12 bosons with linear attraction and Coulomb repulsion in 2D

In the 2D continuum (ħ = 1), 12 bosons have H = Σ pᵢ²/2 + Σ (1/(4rᵢⱼ) + rᵢⱼ), with 66 pairs. Bound the lowest energy E at zero total momentum.

Final and intermediate bounds are rounded outwards (lower ones down, upper ones up), with their coefficients rounded in the safe direction. Gaps come from the printed numbers.

1. Hall and Post's identity. At zero total momentum Σ pᵢ² = Σ (pᵢ − pⱼ)²/12, so H is 1/6 of a sum over pairs of h = −∇² + 3/(2r) + 6r.

2. A Coulomb envelope. Positive powers of r are convex in 1/r, so they lie above their tangents, and −∇² − g/r ≥ −g²/(2ℓ + 1)² at angular momentum ℓ.
Touching at r = 0.62, h ≥ −∇² + 7.44 − 0.8064/r ≥ 7.44 − 0.8064²/1 ≥ 6.789.
So E ≥ 11·6.789 ≥ 74.67.

3. Local energies. If φu > 0 and Q = r(h − ε)(φu)/φ ≥ 0, then h ≥ ε at that angular momentum, by Barta's inequality. The polynomial u is the series solution of Q = 0, cut off and rounded down.
ε = 7.7, φ = exp(−1.5r): Q = −ru″ − (1 − 3r)u′ + (3 − 9.95r + 6r²)u.
Then u = 1 + 3r gives Q ≥ 8.05r − 23.9r² + 18r³ ≥ 0, as 23.9² ≤ 4·8.05·18.
ε = 8.3, φ = exp(−2.4r): Q = −ru″ − (1 − 4.8r)u′ + (3.9 − 14.06r + 6r²)u.
Then u = 1 + 3.9r + 4.96r² gives Q ≥ 0.03r + 18.12r² − 46.34r³ + 29.76r⁴ ≥ 0, as 46.34² ≤ 4·18.12·29.76.
ε = 8.57, φ = exp(−3.1r): Q = −ru″ − (1 − 6.2r)u′ + (4.6 − 18.18r + 6r²)u.
Then u = 1 + 4.6r + 7.87r² + 6.24r³ gives Q ≥ 0.02r + 0.002r² + 29.29r³ − 66.23r⁴ + 37.44r⁵ ≥ 0, as 66.23² ≤ 4·29.29·37.44.
ε = 8.68, φ = exp(−3.6r): Q = −ru″ − (1 − 7.2r)u′ + (5.1 − 21.64r + 6r²)u.
Then u = 1 + 5.1r + 10.27r² + 10.65r³ + 5.794r⁴ gives Q ≥ 0.01r + 0.051r² + 0.0082r³ + 27.570r⁴ − 61.483r⁵ + 34.764r⁶ ≥ 0, as 61.483² ≤ 4·27.570·34.764.
The first polynomial gives E ≥ 11·7.7 = 84.7, and the last E ≥ 11·8.68 = 95.48.

4. A trial state. With all 12 in exp(−r²/2), the relative motion has the oscillator energy 11, half of it kinetic, and Σ⟨1/rᵢⱼ⟩ = 66·√(π/2) ≤ 82.719 and Σ⟨rᵢⱼ⟩ = 66·√(π/2) ≤ 82.719.

5. The upper bound. Stretching that state by t gives ⟨H⟩ ≤ 11/(2t²) + 20.680/t + 82.719t. At t = 0.67, E ≤ 98.54.

Result: 95.48 ≤ E ≤ 98.54. Relative to the trial state's kinetic energy, (11/2)/0.67² ≈ 12.3, the gaps are 194% (Coulomb envelope), 113% (first polynomial) and 24.9% (last polynomial). The pair's numerical solution, which guided each ε, would give 97.15 (uncertified).

Second case. 12 bosons have H = Σ pᵢ²/2 + Σ (1/(2rᵢⱼ) + rᵢⱼ), with 66 pairs.

1. Hall and Post's identity. At zero total momentum Σ pᵢ² = Σ (pᵢ − pⱼ)²/12, so H is 1/6 of a sum over pairs of h = −∇² + 3/r + 6r.

2. A Coulomb envelope.
Touching at r = 0.78, h ≥ −∇² + 9.36 − 0.6504/r ≥ 9.36 − 0.6504²/1 ≥ 8.936.
So E ≥ 11·8.936 ≥ 98.29.

3. Local energies.
ε = 9.7, φ = exp(−1.3r): Q = −ru″ − (1 − 2.6r)u′ + (4.3 − 11.39r + 6r²)u.
Then u = 1 + 4.3r gives Q ≥ 18.2r − 43.0r² + 25.8r³ ≥ 0, as 43.0² ≤ 4·18.2·25.8.
ε = 10.2, φ = exp(−2r): Q = −ru″ − (1 − 4r)u′ + (5 − 14.2r + 6r²)u.
Then u = 1 + 5r + 7.7r² gives Q ≥ 35.1r² − 79.4r³ + 46.2r⁴ ≥ 0, as 79.4² ≤ 4·35.1·46.2.
ε = 10.6, φ = exp(−2.8r): Q = −ru″ − (1 − 5.6r)u′ + (5.8 − 18.44r + 6r²)u.
Then u = 1 + 5.8r + 11.9r² + 11.2r³ gives Q ≥ 0.08r + 0.548r² + 68.48r³ − 135.2r⁴ + 67.2r⁵ ≥ 0, as 135.2² ≤ 4·68.48·67.2.
ε = 10.79, φ = exp(−3.4r): Q = −ru″ − (1 − 6.8r)u′ + (6.4 − 22.35r + 6r²)u.
Then u = 1 + 6.4r + 15.5r² + 19.2r³ + 12.9r⁴ gives Q ≥ 0.13r + 0.16r² + 0.135r³ + 97.32r⁴ − 173.2r⁵ + 77.4r⁶ ≥ 0, as 173.2² ≤ 4·97.32·77.4.
The first polynomial gives E ≥ 11·9.7 = 106.7, and the last E ≥ 11·10.79 = 118.69.

4. A trial state. As in the last case.

5. The upper bound. Stretching that state by t gives ⟨H⟩ ≤ 11/(2t²) + 41.360/t + 82.719t. At t = 0.81, E ≤ 126.45.

Result: 118.69 ≤ E ≤ 126.45. Relative to the trial state's kinetic energy, (11/2)/0.81² ≈ 8.38, the gaps are 336% (Coulomb envelope), 236% (first polynomial) and 92.6% (last polynomial). The pair's numerical solution would give 121.31 (uncertified).